Size consistency of a 2-RDM bound: one C–H σ bond and one Si–C σ bond of dimethylsilane with its C3–H9, C3–H10 and C3–H11 bonds stretched to 1.45 Å, far from a copy

A. Dimethylsilane (C₂H₈Si, SMILES C[SiH2]C, with its heavy atoms numbered from the left), with its C3–H9, C3–H10 and C3–H11 bonds stretched from 1.09 to 1.45 Å. Bond lengths in Å: Si–C3 1.90. We keep 4 electrons in 4 localized RHF/cc-pVDZ orbitals, and freeze the other 30. Filled in the mean field: 1 = σ(Si–C3), 2 = σ(C3–H11). Empty: 3 = σ*(C3–H11), 4 = σ*(Si–C3).

B is a copy of A, with orbitals 5, 6, 7 and 8.

H = Σ h_pq E_pq + ½ Σ (pq|rs)(E_pq E_rs − δ_qr E_ps), where E_pq = a_p†a_q + b_p†b_q, and a and b annihilate up and down electrons. Our bounds are for this finite model, defined by these rounded integrals, with h_pq = h_qp, (pq|rs) = (qp|rs) = (rs|pq) and all others zero. All energies are in millihartree.
h11 = −2029, h22 = −1820, h33 = −1375, h44 = −1038, h55 = −2029, h66 = −1820, h77 = −1375, h88 = −1038, h12 = −146, h13 = −52, h14 = 230, h23 = −187, h24 = 17, h34 = 32, h56 = −146, h57 = −52, h58 = 230, h67 = −187, h68 = 17, h78 = 32
(11|11) = 635, (11|22) = 372, (11|33) = 397, (11|44) = 466, (22|22) = 568, (22|33) = 549, (22|44) = 299, (33|33) = 575, (33|44) = 316, (44|44) = 412, (55|55) = 635, (55|66) = 372, (55|77) = 397, (55|88) = 466, (66|66) = 568, (66|77) = 549, (66|88) = 299, (77|77) = 575, (77|88) = 316, (88|88) = 412
(12|12) = 21, (13|13) = 26, (14|14) = 96, (23|23) = 156, (24|24) = 10, (34|34) = 13, (56|56) = 21, (57|57) = 26, (58|58) = 96, (67|67) = 156, (68|68) = 10, (78|78) = 13
(11|12) = 1, (11|13) = −5, (11|14) = −89, (11|23) = 106, (11|24) = −15, (11|34) = 4, (22|12) = 38, (22|13) = 31, (22|14) = −74, (22|23) = −3, (22|24) = 3, (22|34) = −4, (33|12) = 29, (33|13) = 24, (33|14) = −91, (33|23) = −2, (33|24) = 4, (33|34) = 1, (44|12) = −1, (44|13) = −3, (44|14) = −35, (44|23) = 76, (44|24) = −12, (44|34) = 4, (55|56) = 1, (55|57) = −5, (55|58) = −89, (55|67) = 106, (55|68) = −15, (55|78) = 4, (66|56) = 38, (66|57) = 31, (66|58) = −74, (66|67) = −3, (66|68) = 3, (66|78) = −4, (77|56) = 29, (77|57) = 24, (77|58) = −91, (77|67) = −2, (77|68) = 4, (77|78) = 1, (88|56) = −1, (88|57) = −3, (88|58) = −35, (88|67) = 76, (88|68) = −12, (88|78) = 4
(12|13) = 21, (12|14) = −9, (12|23) = 6, (12|24) = −7, (12|34) = −11, (13|14) = −2, (13|23) = 1, (13|24) = −9, (13|34) = −15, (14|23) = −43, (14|24) = −5, (14|34) = −4, (23|24) = −3, (23|34) = 5, (24|34) = 9, (56|57) = 21, (56|58) = −9, (56|67) = 6, (56|68) = −7, (56|78) = −11, (57|58) = −2, (57|67) = 1, (57|68) = −9, (57|78) = −15, (58|67) = −43, (58|68) = −5, (58|78) = −4, (67|68) = −3, (67|78) = 5, (68|78) = 9

A and B are so far apart that they don't interact, but we treat them as one system, with one electron removed, so N = 7. Does the error of a lower bound add over the two, and how cheaply can we bound the energy E of the lowest doublet to within 1.5, using no density matrix that covers a whole molecule? The variational 2-RDM (two-electron reduced density matrix) lower bound, or bootstrap, is a semidefinite program. Its unknowns are the one- and two-body moments (expectation values), and it minimizes ⟨H⟩ under conditions that the true state meets. The moments that it finds, the minimizer, need not be those of any state. They can be taken real, and averaged over spin rotations, the changes of orbitals' signs that leave H unchanged and a common phase of A's orbitals. For an open shell, averaging over rotations makes the program smaller but the bound weaker. We start with the sum rules ⟨N⟩ = 7, ⟨E_pq N⟩ = 7⟨E_pq⟩ and ⟨S²⟩ = ¾, and with ⟨O†O⟩ ≥ 0 for every O that removes two electrons (the P condition), adds two (Q) or moves one (G). At each step we try further conditions, going on to larger ones, up to a limit, if none gains much. We shortlist them by their results, and from that list keep the cheapest that meets the target, or else the cheapest that gains at least nine tenths as much as the best.

For orbital 1, say, α1 = a1†a1, β1 = b1†b1, α1′ = 1 − α1, n1 = E11, m1 = 2 − n1, S1 is its spin, and z1, s1 and d1 project on zero, single and double occupation. A configuration lists the number of electrons in each orbital. The upper bound comes from a trial state, here an equal mixture of the two degenerate lowest doublet eigenvectors, at −9687.53. Its main configurations, with their weights rounded down, are 22002100 35.0%, 21002200 35.0%, 22001200 12.2%, 12002200 12.2%, 20202100 0.82%, 21002020 0.82%. Numbers are computed in floating point unless they are called proved. Proved bounds are rounded outwards. Unproved energies and gains can be off by 1 in their last digit, as we round them so that they add up. Working uses the printed numbers, an expectation value given without working uses the unrounded moments, and a 0 may be a small number rounded.

The best way to share the electrons is A with 3 electrons and spin ½, at −4604.4578, and B with 4 electrons and spin 0, at −5083.0767, or the reverse. On each alone, P, Q and G leave gaps of 1.70 and 0.85, which add up to 2.55. H has no terms that link A and B, so equally good minimizers can differ in the moments that do, and a difference or violation there may cost no energy.

Step 1. P, Q and G give −9733.74, which leaves a gap of 46.21. We show a few of the moments, rounded, in units of 10⁻³. We mostly pick ones that differ a lot from the trial state's, or that a test below depends on.
moment | meaning | trial state | minimizer
n3 | electrons in σ*(C3–H11) of A | 33 | 77
n7 | electrons in σ*(C3–H11) of B | 33 | 77
m1n3 | holes in σ(Si–C3) of A times electrons in σ*(C3–H11) of A | 11 | 79
m2n3 | holes in σ(C3–H11) of A times electrons in σ*(C3–H11) of A | 60 | 147
m5n7 | holes in σ(Si–C3) of B times electrons in σ*(C3–H11) of B | 11 | 79
m6n7 | holes in σ(C3–H11) of B times electrons in σ*(C3–H11) of B | 60 | 147
E32² | a pair from σ(C3–H11) of A to σ*(C3–H11) of A | −179 | −282
Against the trial state, the minimizer changes the terms of H that move no electrons by −6.3. Among the others, it saves most on moving a pair from σ(C3–H11) of A to σ*(C3–H11) of A (−16.2), then a pair from σ(C3–H11) of B to σ*(C3–H11) of B (−16.2).

From the trial state to the minimizer, A's mean number of electrons goes 3.5000 → 3.5000, its variance 0.2500 → 0.0895 and its squared spin 0.3750 → 0.3878. A's energy changes by −23.105, and B's by −23.105.

At each step we separately build a bound on each molecule's own energy, and may reserve a numbered test for one of them, even if other kinds of test promise more. To find the other numbered tests, we scan thousands of simple inequalities at the minimizer, and pick a few that it breaks, favouring short ones with a large estimated gain.

Erdahl's T1 condition is ⟨O†O + OO†⟩ ≥ 0 for any sum O of products of three annihilators. The three-body terms cancel.
(1) This tests the spins and occupations of σ(Si–C3) of B, σ(C3–H11) of B and σ*(C3–H11) of B with the T1 operators u = a5a6b7 and v = a5b6a7, writing (u,v) for ⟨u†v + vu†⟩.
(u,u) = ⟨α5α6β7 + α5′α6′β7′⟩ = ⟨β7 + α5′α6′ − α5′β7 − α6′β7⟩ = 38 + 3 − 20 − 36 = −15, which is already impossible
(v,v) = ⟨α5β6α7 + α5′β6′α7′⟩ = ⟨α7 + α5′β6′ − α5′α7 − β6′α7⟩ = 38 + 5 − 20 − 36 = −13, which is already impossible
(u,v) = ⟨−a6†b7†b6a7⟩ = −1
For O = u + v, (O,O) = −15 + (−13) + 2(−1) = −30, which is impossible. The trial state gives 3.7.

(2) X = α1′ + α2′ + β2′ − α3 − α4 takes integer values, so X(X − 1) ≥ 0.
⟨½X(X − 1)⟩ = ⟨α3 + α4 + α1′α2′ + α1′β2′ − α1′α3 − α1′α4 + α2′β2′ − α2′α3 − β2′α3 − α2′α4 − β2′α4 + α3α4⟩ = 38 + 9 + 3 + 5 − 20 − 9 + 23 − 37 − 36 − 6 − 7 + 3 = −34, which is impossible. The trial state gives 1.9.

(3) Let F be the part of H on molecule A.
Diagonalizing it for each number of electrons and spin that can occur there, and rounding down to eighths, shows that F is at least: (0, 0) 0, (1, ½) −2168.125, (2, 0) −3703.625, (2, 1) −3544, (3, ½) −4604.5, (3, 3/2) −4122.625, (4, 0) −5083.125, (4, 1) −4765.375, (4, 2) −4185, (5, ½) −4764.625, (5, 3/2) −4386.5, (6, 0) −4054.375, (6, 1) −4061.25, (7, ½) −2959.875, (8, 0) −1382.
With X = n1 + n2 + n3 + n4 − 3, it follows that F ≥ L = −4604.5 − 479 X. This is a subsystem constraint.
As plain numbers, the minimizer has ⟨F⟩ = −4866.87 and ⟨X⟩ = 0.5, so ⟨F − L⟩ = −4866.87 + 4604.5 + 479(0.5) = −22.87, which is impossible. The trial state gives 0.23.

T2 is like T1, but for products of a creator followed by two annihilators. Braces limit O to some orbitals. Three sets in braces give the orbitals for each of O's three factors. Doublet or quartet limits O to that spin. A triangle inequality says that the probabilities of an occupation pattern on three spin orbitals and of its opposite have a nonnegative sum. The Brillouin conditions are ⟨[H, E_pq]⟩ = 0, which holds in any eigenstate.
A condition's cost is its number of Lagrange multipliers: one for an equation or inequality, and r(r + 1)/2 for each spin block with r rows, which makes 6304 for P, Q and G. Its least eigenvalue is that of its matrix at the current minimizer, in the moments' units, with a row for each distinct product of operators. Its gain is the rise in the bound when we add it and solve again.
We usually include T1 or T2 on one whole molecule, drawn at random. To search for good orbitals for another condition, we estimate the gains of many choices, solve with up to three of the most promising, and list the best. Other candidates may just take the orbitals of a numbered test. In all we solve with 13 conditions, and list 9.
condition | cost | least eigenvalue | gain
(3) alone | 1 | – | 22.78
(2) alone | 1 | – | 12.72
(1) with any coefficients | 3 | −15 | 5.92
Brillouin conditions | 28 | – | 0.00
T2 on {1,3} | 39 | −2.8 | 0.04
T1 on {1,2,3,4} | 220 | −25 | 25.14
T1 on {2,7}{3,6}{1,2,3,5,6,7} | 606 | −23 | 22.37
quartet T2 on {1,2,3,6,7,8}†{5,7,8}{6,7,8} | 666 | −16 | 0.80
all triangle inequalities | 1120 | −15 | 19.98
Nothing comes from the Brillouin conditions, since P, Q and G are the same in any orbitals, so that no rotation of the minimizer can lower its energy. We keep (3) alone, and the gap falls to 23.43.

Step 2.
moment | meaning | trial state | minimizer
n3 | electrons in σ*(C3–H11) of A | 33 | 109
m2n3 | holes in σ(C3–H11) of A times electrons in σ*(C3–H11) of A | 60 | 206
m5n7 | holes in σ(Si–C3) of B times electrons in σ*(C3–H11) of B | 11 | 79
m6n7 | holes in σ(C3–H11) of B times electrons in σ*(C3–H11) of B | 60 | 145
E32² | a pair from σ(C3–H11) of A to σ*(C3–H11) of A | −179 | −296

A's mean number of electrons goes 3.5000 → 3.5400, its variance 0.2500 → 0.0879 and its squared spin 0.3750 → 0.3889. A's energy changes by −19.39, and B's by −4.04.

(4) X = β5′ + α6′ + β6′ − β7 − β8 takes integer values, so X(X − 1) ≥ 0.
⟨½X(X − 1)⟩ = ⟨β7 + β8 + β5′α6′ + β5′β6′ − β5′β7 − β5′β8 + α6′β6′ − α6′β7 − β6′β7 − α6′β8 − β6′β8 + β7β8⟩ = 38 + 9 + 5 + 3 − 20 − 9 + 22 − 36 − 37 − 7 − 6 + 3 = −35, which is impossible. The trial state gives 1.9.

(5) X = m1 + m2 − n3 − n4, or 4 less the electrons in molecule A, takes integer values, so X² ≥ X.
⟨X⟩ = ⟨m1 + m2 − n3 − n4⟩ = 195 + 425 − 109 − 51 = 460
⟨X²⟩ = ⟨m1 + m2 + n3 + n4 + 2 z1 + 2 z2 + 2 d3 + 2 d4 + 2 m1m2 − 2 m1n3 − 2 m1n4 − 2 m2n3 − 2 m2n4 + 2 n3n4⟩ = 195 + 425 + 109 + 51 + 2(18) + 2(29) + 2(41) + 2(16) + 2(43) − 2(86) − 2(87) − 2(206) − 2(58) + 2(50) = 300
⟨½X(X − 1)⟩ = ½(300) − ½(460) = −80, which is impossible. The trial state gives 0.

We can ask that a few orbitals have a positive reduced density matrix, with only the electron numbers and spins that the other orbitals can complete. Its higher moments are new unknowns, shared with any other condition on those orbitals. A density matrix has a row for each allowed state. Higher moments are chosen to make the least eigenvalue as large as possible, even where kept conditions share them.
We solve with 12 conditions, and list 9.
condition | cost | least eigenvalue | gain
(5) alone | 1 | – | 15.63
(4) alone | 1 | – | 10.58
Brillouin conditions | 28 | – | 0.00
T1 on {5,6,7} | 37 | −24 | 11.75
density matrix of {5,6,7} | 105 | −1.6 | 13.21
T1 on {5,6}{7,8}{5,6,7,8} | 146 | −24 | 17.76
quartet T2 on {5,6,7}†{5,7,8}{6,7,8} | 171 | −5.2 | 0.46
T1 on {5,6,7,8} | 220 | −25 | 19.15
all triangle inequalities | 1120 | −20 | 9.74
We keep T1 on {5,6}{7,8}{5,6,7,8}, and the gap falls to 5.67.

Step 3. The unit is now 10⁻⁴.
moment | meaning | trial state | minimizer
d7 | σ*(C3–H11) of B doubly occupied | 135 | 174
n3 | electrons in σ*(C3–H11) of A | 335 | 745
m2n3 | holes in σ(C3–H11) of A times electrons in σ*(C3–H11) of A | 603 | 1425
S6·S7 | spin correlation of σ(C3–H11) of B and σ*(C3–H11) of B | −31 | −39
E32² | a pair from σ(C3–H11) of A to σ*(C3–H11) of A | −1786 | −2843

A's mean number of electrons goes 3.5000 → 3.5872, its variance 0.2500 → 0.2095 and its squared spin 0.3750 → 0.3191. A's energy changes by −42.00, and B's by +36.33.

(6) The spin of σ*(C3–H11) of B can't pair fully with σ(Si–C3) of B and σ(C3–H11) of B at once. They have spin j ≤ 1, and its product with a spin ½ is at least −(j + 1)/2. So S7·(S5 + S6) ≥ −s7.
⟨s7 + S5·S7 + S6·S7⟩ = 24 + (−16) + (−39) = −31, which is impossible. The trial state gives 21.

(7) The spin of σ(C3–H11) of B can couple to σ*(C3–H11) of B only while that holds one electron, and S6·S7 is −¾ in a singlet and ¼ in a triplet. So S6·S7 ≥ −¾ s7.
⟨¾ s7 + S6·S7⟩ = ¾(24) + (−39) = −21, which is impossible. The trial state gives 18.7.

We solve with 10 conditions, and list 7.
condition | cost | least eigenvalue | gain
(7) for every choice of orbitals | 56 | – | 0.11
density matrix of {5,6,7} | 105 | −6.2 | 1.78
quartet T2 on {6,7,8}†{5,7,8}{6,7,8} | 171 | −28 | 0.54
T1 on {1,2,3,4} | 220 | −124 | 0.00
T1 on {5,6,7,8} | 220 | −28 | 1.39
T2 on {5,6,7} | 423 | −45 | 0.60
T2 on {6,7,8}†{5,7}{5,6,8} | 681 | −35 | 0.53
We keep the density matrix of {5,6,7}, and the gap falls to 3.89.

Step 4.
moment | meaning | trial state | minimizer
m2 | holes in σ(C3–H11) of A | 4000 | 2775
m6 | holes in σ(C3–H11) of B | 4000 | 5526
m5n7 | holes in σ(Si–C3) of B times electrons in σ*(C3–H11) of B | 113 | 249
m6n8 | holes in σ(C3–H11) of B times electrons in σ*(Si–C3) of B | 87 | 202
E65 | an electron from σ(Si–C3) of B to σ(C3–H11) of B | 2168 | 3093
Against the trial state, the minimizer changes the terms of H that move no electrons by +28.2. Among the others, it saves most on moving an electron from σ(Si–C3) of B to σ(C3–H11) of B (−19.8), then a pair from σ(C3–H11) of A to σ*(C3–H11) of A (−19.8), then a pair from σ(Si–C3) of A to σ*(Si–C3) of A (−9.0).

A's mean number of electrons goes 3.5000 → 3.7154, its variance 0.2500 → 0.1774 and its squared spin 0.3750 → 0.2204. A's energy changes by −103.395, and B's by +99.507.

(8) X = m5 + m6 − n7 − 2 n8 takes integer values, so X² ≥ X.
⟨X⟩ = ⟨m5 + m6 − n7 − 2 n8⟩ = 2142 + 5526 − 362 − 2(152) = 7002
⟨X²⟩ = ⟨m5 + m6 + n7 + 4 n8 + 2 z5 + 2 z6 + 2 d7 + 8 d8 + 2 m5m6 − 2 m5n7 − 4 m5n8 − 2 m6n7 − 4 m6n8 + 4 n7n8⟩ = 2142 + 5526 + 362 + 4(152) + 2(53) + 2(134) + 2(125) + 8(38) + 2(264) − 2(249) − 4(225) − 2(608) − 4(202) + 4(22) = 6760
⟨½X(X − 1)⟩ = ½(6760) − ½(7002) = −121, which is impossible. The trial state gives 81. Mixing in 121/202 ≈ 60% of the trial state would repair it, so alone it can close at most that much of the gap.

(9) X = α5′ + α6′ − α7 − α8 takes integer values, so X(X − 1) ≥ 0.
⟨½X(X − 1)⟩ = ⟨α7 + α8 + α5′α6′ − α5′α7 − α5′α8 − α6′α7 − α6′α8 + α7α8⟩ = 181 + 76 + 68 − 71 − 73 − 166 − 49 + 3 = −31, which is impossible. The trial state gives 0.

T2′ extends T2 by letting each of its two squares add its own single annihilators, on any of the same orbitals, to O.
We solve with 25 conditions, and list 12. From a long list like this one we also drop some at random, but never the best of all.
condition | cost | least eigenvalue | gain
(8) alone | 1 | – | 0.32
(9) alone | 1 | – | 1.01
T1 on {1,2,3} | 37 | −86 | 0.00
quartet T2 on {1,3,4}†{1,3,4}{2,3,4} | 171 | −39 | 0.00
T1 on {5,6,7,8} | 220 | −25 | 0.86
T2 on {1,2,3,4}†{2,3}{1,2,3} | 606 | −50 | 0.00
T2 on {1,2,3,4}†{1,2,3}{1,2,3} | 744 | −58 | 0.00
T1 on {4,5,6,7,8} | 875 | −27 | 0.86
all triangle inequalities | 1120 | −65 | 0.00
T2 on {5,6,7,8} | 2380 | −13 | 0.27
T2′ on {5,6,7,8}†{6,7,8}{5,6,7,8} | 2646 | −16 | 1.26
T1 on {2,3,5,6,7,8} | 2695 | −69 | 0.86
We keep T2′ on {5,6,7,8}†{6,7,8}{5,6,7,8}, and the gap falls to 2.63.

Step 5.
moment | meaning | trial state | minimizer
m2 | holes in σ(C3–H11) of A | 4000 | 2494
m6 | holes in σ(C3–H11) of B | 4000 | 5789
m1n3 | holes in σ(Si–C3) of A times electrons in σ*(C3–H11) of A | 113 | 463
m2n3 | holes in σ(C3–H11) of A times electrons in σ*(C3–H11) of A | 603 | 1378
E65 | an electron from σ(Si–C3) of B to σ(C3–H11) of B | 2168 | 3246

A's mean number of electrons goes 3.5000 → 3.7525, its variance 0.2500 → 0.1653 and its squared spin 0.3750 → 0.1903. A's energy changes by −121.164, and B's by +118.535.

(10) X = α1′ + α2′ + β2′ − α3 − β3 takes integer values, so X(X − 1) ≥ 0.
⟨½X(X − 1)⟩ = ⟨α3 + β3 + α1′α2′ + α1′β2′ − α1′α3 − α1′β3 + α2′β2′ − α2′α3 − β2′α3 − α2′β3 − β2′β3 + α3β3⟩ = 356 + 356 + 63 + 87 − 117 − 115 + 278 − 349 − 340 − 340 − 349 + 328 = −142, which is impossible. The trial state gives 34. So alone it can close at most 142/176 ≈ 81% of the gap.

Three-positivity is ⟨O†O⟩ ≥ 0 for every O with terms of degree one and three, with the three-body moments as new unknowns.
We solve with 19 conditions, and list 12.
condition | cost | least eigenvalue | gain
(10) alone | 1 | – | 0.00
(9) alone | 1 | – | 0.77
T1 on {5,6,7,8} | 220 | −8.9 | 0.31
density matrix of {1,2,3,7} | 944 | −1.5 | 0.00
three-positivity on {1,2,3} | 1094 | −68 | 0.00
T2 on {1,2,3,4} | 2380 | −72 | 0.00
T1 on {2,5,6,7}{3,5,6,7}{1,2,3,6,7,8} | 4206 | −64 | 0.16
T2 on {1,2,3,4,5,6}†{1,2,3,4}{1,2,3,4} | 5322 | −72 | 0.00
T1 on {1,2,3,5,6,7,8} | 6958 | −74 | 0.31
all of T1 | 15792 | −87 | 0.31
T2 on {1,2,3,4,5,6,7,8}†{1,2,3}{1,2,3,4,6,7,8} | 42240 | −75 | 0.00
T2′ on {1,2,3,4,5,6,8}†{1,2,3,4,5,6}{1,2,3,4,6,8} | 69874 | −122 | 0.00
We keep (9) alone, and the gap falls to 1.86.

Step 6.
moment | meaning | trial state | minimizer
m2 | holes in σ(C3–H11) of A | 4000 | 2330
m6 | holes in σ(C3–H11) of B | 4000 | 5921
m1n3 | holes in σ(Si–C3) of A times electrons in σ*(C3–H11) of A | 113 | 408
m2n3 | holes in σ(C3–H11) of A times electrons in σ*(C3–H11) of A | 603 | 1290
E65 | an electron from σ(Si–C3) of B to σ(C3–H11) of B | 2168 | 3328

A's mean number of electrons goes 3.5000 → 3.7708, its variance 0.2500 → 0.1661 and its squared spin 0.3750 → 0.1718. A's energy changes by −129.93, and B's by +128.07.

(11) This tests the spins and occupations of σ(Si–C3) of A, σ(C3–H11) of A and σ*(C3–H11) of A with the T1 operators u = a1b2a3, v = b1a2a3 and w = a2b2a3.
(u,u) = ⟨α1β2α3 + α1′β2′α3′⟩ = ⟨α3 + α1′β2′ − α1′α3 − β2′α3⟩ = 333 + 81 − 103 − 318 = −7, which is already impossible
(v,v) = ⟨β1α2α3 + β1′α2′α3′⟩ = ⟨α3 + β1′α2′ − β1′α3 − α2′α3⟩ = 333 + 81 − 101 − 328 = −15, which is already impossible
(w,w) = ⟨α2β2α3 + α2′β2′α3′⟩ = ⟨α3 + α2′β2′ − α2′α3 − β2′α3⟩ = 333 + 270 − 328 − 318 = −43, which is already impossible
(u,v) = ⟨−a1†b2†b1a2⟩ = −26
(u,w) = ⟨−a2†a1β2′ + a2†a1α3⟩ = −(−1) + 13 = 14
(v,w) = ⟨b2†b1α2′ − b2†b1α3⟩ = −1 − 2 = −3
For O = u + v − w, (O,O) = −7 + (−15) + (−43) + 2(−26) − 2(14) − 2(−3) = −139, which is impossible. The trial state gives 50. So alone it can close at most 139/189 ≈ 74% of the gap.

We solve with 6 conditions, and list 5.
condition | cost | least eigenvalue | gain
(11) alone | 1 | – | 0.00
Brillouin conditions | 28 | – | 0.07
T1 on {1,2,3,4} | 220 | −75 | 0.00
density matrix of {1,2,3,7} | 944 | −1.4 | 0.00
all of T1 | 15792 | −75 | 0.22
We keep all of T1, and the gap falls to 1.64.

We stop here, at our limit of six steps.

In place of our additions, the density matrices of {1,2,3,4} and {5,6,7,8} would treat each molecule exactly, cost 1888 and leave 0.00. Since H conserves A's number of electrons, we could also fix it with further sum rules, and take the least of the bounds for all possible numbers. For those nearest the trial state's, P, Q and G alone then give −8470.06 for 2, −9690.58 for 3, −9690.58 for 4 and −8470.06 for 5.

Our six additions cost 18691, and fall short of the target. Leaving out each addition in turn would lose 3.04, 0.00, 0.10, 0.54, 0.68 and 0.22. For comparison, P, Q and G would leave 7.66 with all of T1 at a cost of 15792, or 35.55 with all of T2′ at a cost of 164856.

For the member of the multiplet with Sz = S, which S₊ annihilates, instead of the average over rotations, P, Q and G alone would cost 18200 and leave an energy gap of 29.80.

For the conditions that we kept, the Lagrange multipliers write H as a constant plus terms with nonnegative expectation values (a sum-of-squares certificate, too long to print). Rounding them and the trial state, checking in exact arithmetic and rounding the result outwards proves −9689.18 ≤ E ≤ −9687.53.
Evaluating the certificate in the trial state shows where the remaining gap is, rounded so as to add up: 0.10 in P, 0.02 in Q, 0.20 in G, 0.23 in (3), 0.18 in the density matrix of {5,6,7}, 0.36 in T2′ on {5,6,7,8}†{6,7,8}{5,6,7,8} and 0.55 in all of T1. The other conditions have under 0.01 each.